Temple's bound for Be₂He₄H₂¹⁷⁺ as a piece of the square lattice

Nuclei 1–8, of charges 2, 1, 2, 2, 1, 2, 4, 4, are fixed in the xy plane at (0,0), (0,1), (0,2), (1,0), (1,1), (1,2), (2,0) and (2,2), in units of 0.5. An electron in ℝ³, at distances r₁, …, r₈ from them, has H = −½Δ − 2/r₁ − 1/r₂ − 2/r₃ − 2/r₄ − 1/r₅ − 2/r₆ − 4/r₇ − 4/r₈ in atomic units. We enclose its ground energy E from a trial function's mean ⟨H⟩ and variance σ².

Bounds are rounded outwards (lower ones down, upper ones up), and gaps come from the printed numbers. Each basis's ⟨H⟩ and Eckart's numerator are rounded up, and ρ and Eckart's denominator down.

The point group C₂v makes the sites within {1,3}, {4,6} and {7,8} equivalent. The distances, which the sums use unrounded, are
site | to 1 | to 2 | to 3 | to 4 | to 5 | to 6 | to 7 | to 8 | others' charge/distance, summed | ⟨H⟩ in its 1s orbital
1 | 0 | 0.5 | 1 | 0.5 | 0.707 | 1.12 | 1 | 1.41 | 18.0 | −17.8
2 | 0.5 | 0 | 0.5 | 0.707 | 0.5 | 0.707 | 1.12 | 1.12 | 22.8 | −13.8
4 | 0.5 | 0.707 | 1.12 | 0 | 0.5 | 1 | 0.5 | 1.12 | 22.8 | −20.5
5 | 0.707 | 0.5 | 0.707 | 0.5 | 0 | 0.5 | 0.707 | 0.707 | 27.0 | −14.9
7 | 1 | 1.12 | 1.41 | 0.5 | 0.707 | 1.12 | 0 | 1 | 15.5 | −23.3

The ground state has no node, so the group leaves it unchanged, and all trial functions below are invariant too. If ρ is at most the next level of that symmetry, then ⟨(H−E)(H−ρ)⟩ ≥ 0, so E ≥ ⟨H⟩ − σ²/(ρ − ⟨H⟩) once ⟨H⟩ < ρ. Birman–Schwinger with N Sturmian shells on each of the 8 sites and a bounded tail certifies these floors under the first three such levels:
N | lowest | second | third | time
2 | −38.0 | −29.7 | −26.9 | 20 ms
4 | −27.3 | −22.7 | −17.6 | 30 ms
6 | −26.3 | −21.5 | −16.4 | 80 ms
8 | −26.2 | −21.3 | −16.3 | 0.2 s
12 | −26.05 | −21.13 | −16.16 | 2.9 s
So take ρ = −21.2.

As a first trial function u, add up
2e^(−12rᵢ²) for i = 1,3;
−2e^(−1.5r₂²) + 2e^(−12r₂²);
−e^(−1.5rᵢ²) + 6e^(−12rᵢ²) for i = 4,6;
8e^(−1.5r₅²) + 6e^(−12r₅²);
10e^(−12rᵢ²) for i = 7,8.
With T = −½Δ and V = T − H, normalized u has ⟨T⟩ = 5.44, ⟨V⟩ = 30.79, ‖Tu‖² = 99.4, 2⟨Tu,Vu⟩ = 458.6 and ⟨V²⟩ = 1057.5. So ⟨H⟩ is in [−25.35, −25.34] and σ² = ‖Hu‖² − ⟨H⟩² ≈ 99.4 − 458.6 + 1057.5 − 642.5, from unrounded integrals, is at most 55.9, which gives E ≥ −25.35 − 55.9/4.14 ≥ −38.9.

Now give each site Gaussians with exponents 0.3×2.5ʲ, j = 0–31 for s, 1–10 for p, 1–6 for d and 2–4 for f, and keep their combinations of that symmetry; the interval integrals take 27 s. Temple uses the Ritz vector, and Lehmann's bound is Temple's maximized over the basis, which grows in j or in angular momentum, whichever gives the smaller σ². The split is the percentage of σ² within 0.03 of a site, from 0.03 to 0.3, and beyond 0.3 (uncertified).
basis | size | ⟨H⟩ | σ² ≤ | split | Temple | Lehmann | its gap/(−E)
s, j≤3 | 20 | −25.36 | 39.6 | 33/53/14 | −34.9 | −31.1 | 22%
s, j≤6 | 35 | −25.86 | 31.0 | 76/19/5 | −32.6 | −28.5 | 10%
s, j≤10 | 55 | −25.87 | 9.12 | 61/22/17 | −27.9 | −27.0 | 4.3%
s, j≤15 | 80 | −25.879 | 4.21 | 17/47/36 | −26.78 | −26.53 | 2.5%
sp, j≤15 | 160 | −26.003 | 0.813 | 76/12/12 | −26.18 | −26.13 | 0.49%
sp, j≤20 | 185 | −26.0038 | 0.266 | 27/36/37 | −26.060 | −26.051 | 0.18%
spd, j≤20 | 263 | −26.0067 | 0.0699 | 88/5/7 | −26.022 | −26.020 | 0.051%
spd, j≤25 | 288 | −26.00679 | 0.0153 | 46/24/30 | −26.0100 | −26.0095 | 0.010%
spdf, j≤25 | 336 | −26.00685 | 0.00855 | 75/14/11 | −26.0087 | −26.0086 | 0.0067%
spdf, j≤31 | 366 | −26.006852 | 0.00277 | 22/42/36 | −26.00743 | −26.00733 | 0.0018%
In the last row Temple's bound is 0.00277/4.81 ≈ 0.00058 under ⟨H⟩, and beats the Sturmian floor −26.05.

Raising the top exponent from 2.7×10⁷ to 2.7×10⁹ divides σ² by 4.6 and lifts Temple's bound by 0.012, while the unrounded ⟨H⟩ moves by less than 10⁻⁹. A missing cusp costs variance in proportion to (charge × ψ)² at the site. The best ψ has |ψ| = 0.42 at {1,3}, |ψ| = 0.48 at {2}, |ψ| = 1.3 at {4,6}, |ψ| = 1.3 at {5} and |ψ| = 2.2 at {7,8}, which, counting every site, predicts shares of 1%, <1%, 8%, 1% and 90%; within 0.03 of the sites, the row spd, j≤20 has 1%, <1%, 8%, 1% and 90%. In the row s, j≤6, Lehmann's vector cuts Temple's error, measured from −26.006852, 2.6-fold although only 70% of it is the wanted state; 29% is the last row's second Ritz state, at −21.1.

Leaving out some of the 366 functions moves the two unrounded bounds as follows:
left out | ⟨H⟩ rises by | Lehmann falls by
j>10 | 7.6×10⁻⁵ | 0.43
exponents up to 0.75 | 7.8×10⁻⁶ | 5.3×10⁻⁵
p | 0.0031 | 0.078
d | 0.00097 | 0.017
f | 6.2×10⁻⁵ | 0.00096
those on {1,3} | 0.0035 | 0.017
those on {2} | 0.00071 | 0.010
those on {4,6} | 0.041 | 0.41
those on {5} | 0.0060 | 0.10
those on {7,8} | 0.27 | 0.19

The second level's floor from N = 2, −29.7, is under E itself and can't serve as ρ. With ρ = −22.7 from N = 4, Temple's last gap would be 0.00084 in place of 0.00058. Ignoring symmetry, ρ couldn't exceed the first excited level, about −23.60 (uncertified), which would widen the gap at least 1.9-fold. Lehmann's method with two levels under ρ = −16.2 gives E ≥ −26.00709. Its floor for the second level of this symmetry, with the second Ritz value, puts that level in [−21.08028, −21.07990], which is [4.92657, 4.92719] above E. By Eckart's inequality, at most (⟨H⟩ − E)/(ρ − E) ≤ 0.00024/4.80 ≤ 5.0×10⁻⁵ of the last Ritz vector's squared norm lies outside the true state. Altogether −26.00709 ≤ E ≤ −26.006852.